An exotic atom with one τ⁻, two π⁻ and two μ⁻ around a charge 5

One τ⁻, two π⁻ and two μ⁻, with masses rounded to 17, 4/3 and 1, move in the continuum around a fixed point charge, with Coulomb forces alone: H = Σ (pᵢ²/(2mᵢ) − 5/rᵢ) + Σ 1/rᵢⱼ. The π⁻ are bosons. The μ⁻ are spin-½ fermions. Bound the lowest energy E.

Final and intermediate bounds are rounded outwards (lower ones down, upper ones up). Gaps come from the printed bounds.

1. No repulsion. The 1s orbitals have exponents 85, 20/3 and 5 and energies −425/2, −50/3 and −25/2, so E ≥ −425/2 − 2·(50/3) − 2·(25/2) = −1625/6 ≥ −270.84.

2. Pair projections. By Cauchy–Schwarz, 1/rᵢⱼ is at least 1/⟨rᵢⱼ⟩ times the projector on both being in 1s. For 1s exponents a and b, ⟨r⟩ = 3/(2a) + 3/(2b) − (3a² + 7ab + 3b²)/(2(a + b)³). With lengths in units of 1/5:
τ⁻π⁻: ⟨r⟩ = 3/34 + 3/(8/3) − (3·17² + 7·17·(4/3) + 3·(4/3)²)/(2·(55/3)³) ≤ 1.130, and 5/1.130 ≥ 4.424
τ⁻μ⁻: ⟨r⟩ = 3/34 + 3/2 − (3·17² + 7·17 + 3·1²)/(2·18³) ≤ 1.504, and 5/1.504 ≥ 3.324
π⁻π⁻: ⟨r⟩ = 35/(16·(4/3)) ≤ 1.641, and 5/1.641 ≥ 3.046
π⁻μ⁻: ⟨r⟩ = 3/(8/3) + 3/2 − (3·(4/3)² + 7·(4/3) + 3·1²)/(2·(7/3)³) ≤ 1.930, and 5/1.930 ≥ 2.590
μ⁻μ⁻: ⟨r⟩ = 35/16 ≤ 2.188, and 5/2.188 ≥ 2.285
Leaving 1s costs at least 159.37 for τ⁻, 12.5 for π⁻ and 9.37 for μ⁻. The projectors commute, so it's enough to list the extra energy by how many of each species stay in 1s:
(1, 2, 2): 2·4.424 + 2·3.324 + 3.046 + 4·2.590 + 2.285 = 31.187
(1, 2, 1): 9.37 + 2·4.424 + 3.324 + 3.046 + 2·2.590 = 29.768
(1, 2, 0): 2·9.37 + 2·4.424 + 3.046 = 30.634
(1, 1, 2): 12.5 + 4.424 + 2·3.324 + 2·2.590 + 2.285 = 31.037
(1, 1, 1): 12.5 + 9.37 + 4.424 + 3.324 + 2.590 = 32.208
(1, 0, 2): 2·12.5 + 2·3.324 + 2.285 = 33.933
(0, 2, 2): 159.37 + 3.046 + 4·2.590 + 2.285 = 175.061
In all other cases the excitations alone cost more than the first row. The least is at (1, 2, 1), so E ≥ −1625/6 + 29.768 ≥ −241.07.

3. A trial state. The orbital e^(−ar) has ⟨p²⟩ = a² and ⟨1/r⟩ = a, and repels e^(−br) by ab(a² + 3ab + b²)/(a + b)³. Use e^(−85r) for τ⁻, e^(−4.6r) for π⁻ and e^(−2.6r) for μ⁻, with opposite spins for the two μ⁻.
τ⁻: 85²/34 − 5·85 = −212.5
π⁻: 4.6²/(8/3) − 5·4.6 ≤ −15.06
μ⁻: 2.6²/2 − 5·2.6 = −9.62
τ⁻π⁻: ⟨1/r⟩ = 85·4.6·(85² + 3·85·4.6 + 4.6²)/89.6³ ≤ 4.577
τ⁻μ⁻: ⟨1/r⟩ = 85·2.6·(85² + 3·85·2.6 + 2.6²)/87.6³ ≤ 2.596
π⁻π⁻: ⟨1/r⟩ = 5·4.6/8 = 2.875
π⁻μ⁻: ⟨1/r⟩ = 4.6·2.6·(4.6² + 3·4.6·2.6 + 2.6²)/7.2³ ≤ 2.045
μ⁻μ⁻: ⟨1/r⟩ = 5·2.6/8 = 1.625
E ≤ −212.5 − 2·15.06 − 2·9.62 + 2·4.577 + 2·2.596 + 2.875 + 4·2.045 + 1.625 ≤ −234.83.

Result: −241.07 ≤ E ≤ −234.83. The gap is 17.3% of the trial energy's rise above step 1, 36.01. The trial orbitals correspond to charges of about 5.00 for τ⁻, 3.45 for π⁻ and 2.60 for μ⁻. Step 2 is limited by the escape of one μ⁻ from 1s, which saves 1.419 against (1, 2, 2).

Second case. One τ⁻, two π⁻ and two μ⁻, with masses rounded to 17, 4/3 and 1, move in the continuum around a fixed point charge, with Coulomb forces alone: H = Σ (pᵢ²/(2mᵢ) − 12/rᵢ) + Σ 1/rᵢⱼ.

1. No repulsion. The 1s orbitals have exponents 204, 16 and 12 and energies −1224, −96 and −72, so E ≥ −1224 − 2·96 − 2·72 = −1560.

2. Pair projections. With lengths in units of 1/12:
τ⁻π⁻: ⟨r⟩ = 3/34 + 3/(8/3) − (3·17² + 7·17·(4/3) + 3·(4/3)²)/(2·(55/3)³) ≤ 1.130, and 12/1.130 ≥ 10.61
τ⁻μ⁻: ⟨r⟩ = 3/34 + 3/2 − (3·17² + 7·17 + 3·1²)/(2·18³) ≤ 1.504, and 12/1.504 ≥ 7.97
π⁻π⁻: ⟨r⟩ = 35/(16·(4/3)) ≤ 1.641, and 12/1.641 ≥ 7.31
π⁻μ⁻: ⟨r⟩ = 3/(8/3) + 3/2 − (3·(4/3)² + 7·(4/3) + 3·1²)/(2·(7/3)³) ≤ 1.930, and 12/1.930 ≥ 6.21
μ⁻μ⁻: ⟨r⟩ = 35/16 ≤ 2.188, and 12/2.188 ≥ 5.48
Leaving 1s costs at least 918 for τ⁻, 72 for π⁻ and 54 for μ⁻.
(1, 2, 2): 2·10.61 + 2·7.97 + 7.31 + 4·6.21 + 5.48 = 74.79
(1, 2, 1): 54 + 2·10.61 + 7.97 + 7.31 + 2·6.21 = 102.92
(1, 1, 2): 72 + 10.61 + 2·7.97 + 2·6.21 + 5.48 = 116.45
(0, 2, 2): 918 + 7.31 + 4·6.21 + 5.48 = 955.63
In all other cases the excitations alone cost more than the first row. The least is at (1, 2, 2), so E ≥ −1560 + 74.79 ≥ −1485.3.

3. A trial state. Use e^(−204r) for τ⁻, e^(−14r) for π⁻ and e^(−10r) for μ⁻, with opposite spins for the two μ⁻.
τ⁻: 204²/34 − 12·204 = −1224
π⁻: 14²/(8/3) − 12·14 = −94.5
μ⁻: 10²/2 − 12·10 = −70
τ⁻π⁻: ⟨1/r⟩ = 204·14·(204² + 3·204·14 + 14²)/218³ ≤ 13.89
τ⁻μ⁻: ⟨1/r⟩ = 204·10·(204² + 3·204·10 + 10²)/214³ ≤ 9.96
π⁻π⁻: ⟨1/r⟩ = 5·14/8 = 8.75
π⁻μ⁻: ⟨1/r⟩ = 14·10·(14² + 3·14·10 + 10²)/24³ ≤ 7.26
μ⁻μ⁻: ⟨1/r⟩ = 5·10/8 = 6.25
E ≤ −1224 − 2·94.5 − 2·70 + 2·13.89 + 2·9.96 + 8.75 + 4·7.26 + 6.25 ≤ −1461.2.

Result: −1485.3 ≤ E ≤ −1461.2. The gap is 24.4% of the trial energy's rise above step 1, 98.8. The trial orbitals correspond to charges of about 12.0 for τ⁻, 10.5 for π⁻ and 10.0 for μ⁻.

Third case. One τ⁻, two π⁻ and two μ⁻, with masses rounded to 17, 4/3 and 1, move in the continuum around a fixed point charge, with Coulomb forces alone: H = Σ (pᵢ²/(2mᵢ) − 20/rᵢ) + Σ 1/rᵢⱼ.

1. No repulsion. The 1s orbitals have exponents 340, 80/3 and 20 and energies −3400, −800/3 and −200, so E ≥ −3400 − 2·(800/3) − 2·200 = −13000/3 ≥ −4333.4.

2. Pair projections. With lengths in units of 1/20:
τ⁻π⁻: ⟨r⟩ = 3/34 + 3/(8/3) − (3·17² + 7·17·(4/3) + 3·(4/3)²)/(2·(55/3)³) ≤ 1.130, and 20/1.130 ≥ 17.69
τ⁻μ⁻: ⟨r⟩ = 3/34 + 3/2 − (3·17² + 7·17 + 3·1²)/(2·18³) ≤ 1.504, and 20/1.504 ≥ 13.29
π⁻π⁻: ⟨r⟩ = 35/(16·(4/3)) ≤ 1.641, and 20/1.641 ≥ 12.18
π⁻μ⁻: ⟨r⟩ = 3/(8/3) + 3/2 − (3·(4/3)² + 7·(4/3) + 3·1²)/(2·(7/3)³) ≤ 1.930, and 20/1.930 ≥ 10.36
μ⁻μ⁻: ⟨r⟩ = 35/16 ≤ 2.188, and 20/2.188 ≥ 9.14
Leaving 1s costs at least 2550 for τ⁻, 200 for π⁻ and 150 for μ⁻.
(1, 2, 2): 2·17.69 + 2·13.29 + 12.18 + 4·10.36 + 9.14 = 124.72
(1, 2, 1): 150 + 2·17.69 + 13.29 + 12.18 + 2·10.36 = 231.57
(1, 1, 2): 200 + 17.69 + 2·13.29 + 2·10.36 + 9.14 = 274.13
(0, 2, 2): 2550 + 12.18 + 4·10.36 + 9.14 = 2612.76
In all other cases the excitations alone cost more than the first row. The least is at (1, 2, 2), so E ≥ −13000/3 + 124.72 = −315646/75 ≥ −4208.7.

3. A trial state. Use e^(−340r) for τ⁻, e^(−24r) for π⁻ and e^(−18r) for μ⁻, with opposite spins for the two μ⁻.
τ⁻: 340²/34 − 20·340 = −3400
π⁻: 24²/(8/3) − 20·24 = −264
μ⁻: 18²/2 − 20·18 = −198
τ⁻π⁻: ⟨1/r⟩ = 340·24·(340² + 3·340·24 + 24²)/364³ ≤ 23.80
τ⁻μ⁻: ⟨1/r⟩ = 340·18·(340² + 3·340·18 + 18²)/358³ ≤ 17.92
π⁻π⁻: ⟨1/r⟩ = 5·24/8 = 15
π⁻μ⁻: ⟨1/r⟩ = 24·18·(24² + 3·24·18 + 18²)/42³ ≤ 12.81
μ⁻μ⁻: ⟨1/r⟩ = 5·18/8 = 11.25
E ≤ −3400 − 2·264 − 2·198 + 2·23.80 + 2·17.92 + 15 + 4·12.81 + 11.25 ≤ −4163.0.

Result: −4208.7 ≤ E ≤ −4163.0. The gap is 26.8% of the trial energy's rise above step 1, 170.4. The trial orbitals correspond to charges of about 20.0 for τ⁻, 18.0 for π⁻ and 18.0 for μ⁻. Each particle outside 1s adds at least 106 in step 2, where (1, 2, 1) is the cheapest of all cases, so their mean number in the ground state is at most 45.7/106 ≤ 0.44.